Is there a gap in a four-state chain with the moves 01 ↔ 10, 11 ↔ 20 and 13 ↔ 22?

Each site of an infinite chain has the states |0⟩, |1⟩, |2⟩, |3⟩, and H = Σhᵢ, where hᵢ acts on 2 consecutive sites as P₁ + P₂ + P₃ + P₄, with orthogonal projectors on
P₁: 2|01⟩ − |10⟩
P₂: |11⟩ + |20⟩
P₃: 3|13⟩ + 2|22⟩
P₄: the span of |30⟩, |31⟩, |32⟩
Bound Δ, the infimum of the positive spectrum over all finite defects and domain walls between zero-energy states.

All bounds are rounded outwards (lower ones down, upper ones up). The percentage width comes from the printed bounds, as does the percentage after “at least”, which is rounded down.

The moves conserve the count N(1) + 2N(2) + 3N(3). Up to period 3, the repeating patterns on which no term acts are 0, 3 and 12.

Upper bounds. H maps a finite defect in such patterns only to other shapes and positions of it, and any positive level among these is at least Δ (z is the Bloch phase per step, tried at ±1). A search of hundreds of defects for low levels gave these examples:
- …333 133 000… and …333 223 000… form a closed class, which stays in place. On it 13H = [[35,6], [6,30]]. Here the lowest level is 2.
- …333 000… cannot move. On it H = 1.
- …000 1 000… only hops, in steps of 1. On it 5H = 5 − 2z − 2z⁻¹. At z = 1 this is 1/5.
- …1212 2 333… reaches more than 1000 shapes. Keeping 3, 10, 40, 200, 1000 of them, always adding the narrowest neighbour (widths up to 2, 9, 39, 199, 999), and minimizing ⟨H²⟩/⟨H⟩, which ignores zero modes, gives Δ ≤ 0.293, 0.0352654, 0.0352654, 0.0352654, 0.0352654.

On 3 sites, h₁+h₂ splits the strings on which it acts into connected classes. Those with the lowest nonzero levels are:
011 020 101 110 200: [[13,5,−4,0,0], [5,5,0,0,0], [−4,0,10,−4,0], [0,0,−4,7,5], [0,0,0,5,5]]/10, characteristic polynomial x(50x⁴ − 200x³ + 267x² − 134x + 19), eigenvalues 0, 0.230, 0.740, 1.26, 1.77
013 022 103: [[97,30,−26], [30,20,0], [−26,0,13]]/65, characteristic polynomial x(65x² − 130x + 29), eigenvalues 0, (65 − 6√65)/65, (65 + 6√65)/65
111 120 201 210: [[10,5,5,0], [5,5,0,0], [5,0,13,−4], [0,0,−4,2]]/10, characteristic polynomial x(x − 1)(20x² − 40x + 7), eigenvalues 0, (10 − √65)/10, 1, (10 + √65)/10
113 122 203: [[31,12,13], [12,8,0], [13,0,13]]/26, characteristic polynomial x(26x² − 52x + 17), eigenvalues 0, (26 − 3√26)/26, (26 + 3√26)/26
130 211 220: [[44,0,12], [0,13,13], [12,13,21]]/26, characteristic polynomial (x − 1)(13x² − 26x + 2), eigenvalues (13 − √143)/13, 1, (13 + √143)/13
131 221: [[22,6], [6,4]]/13, characteristic polynomial 13x² − 26x + 4, eigenvalues (13 − 3√13)/13, (13 + 3√13)/13
132 213 222: [[22,0,6], [0,9,6], [6,6,8]]/13, characteristic polynomial (x − 1)(169x² − 338x + 36), eigenvalues (13 − √133)/13, 1, (13 + √133)/13

Lower bounds. Let εₘ be the least nonzero level of m consecutive terms with open ends. Terms more than 1 apart commute, so their products are ≥ 0, and ‖h‖ ≤ 1. Squaring the block and adding its translates, as Knabe did, then gives Δ ≥ (mεₘ − 1)/(m − 1), which no length below makes positive. More flexibly, a semidefinite program makes Σᵢⱼhᵢhⱼ/(m − |i − j|) − γΣhᵢ/m + Y⊗1 − 1⊗Y ≥ 0 on the block, where Y acts on the excited states of m − 1 terms, within each class of strings that they connect. Over all translates Y cancels and only distant products are missing, so H² ≥ γH and Δ ≥ γ.
m | largest matrix | εₘ ≥ | in the class of | unknowns in Y | γ | seconds
2 | 5 | 0.0801 | 130 | 6 | fails (≈ −0.58) | 0.04
3 | 12 | 0.0248 | 1111 | 67 | fails (≈ −0.16) | 0.1
4 | 33 | 0.0234 | 11113 | 524 | 0.0181 | 2
5 | 93 | 0.0234 | 111133 | 3889 | 0.0352568 | 28

What mattered at m = 4. Each version of that inequality is limited by a worst block state (uncertified), whose products at distance 0, 1, … add up to about the best γ, in units of its energy. With Y = 0 it has 43, 50, 7, ≈0% of its energy on successive terms, whereas Y forces equal shares.
version | % of its energy in the leading parts of h | products by distance | γ
Y = 0 | P₃: 50, P₄: 32, P₂: 18 | 1.000, −1.290, ≈0, ≈0 | none
no products beyond distance 1 | P₂: 37, P₁: 34, P₃: 21, P₄: 8 | 1.000, −1.225 | none
full | P₁: 54, P₂: 40, P₃: 5, P₄: 1 | 1.0000, −1.0977, 0.1133, 0.0026 | 0.0181

So 0.0352568 ≤ Δ ≤ 0.0352654, a width of 0.024% of the upper bound. The level ε₅ ≤ 0.0235, with 30, 41, 21, 8, ≈0% of its energy on successive terms, lies at least 33% below Δ: the ends put it inside the bulk gap.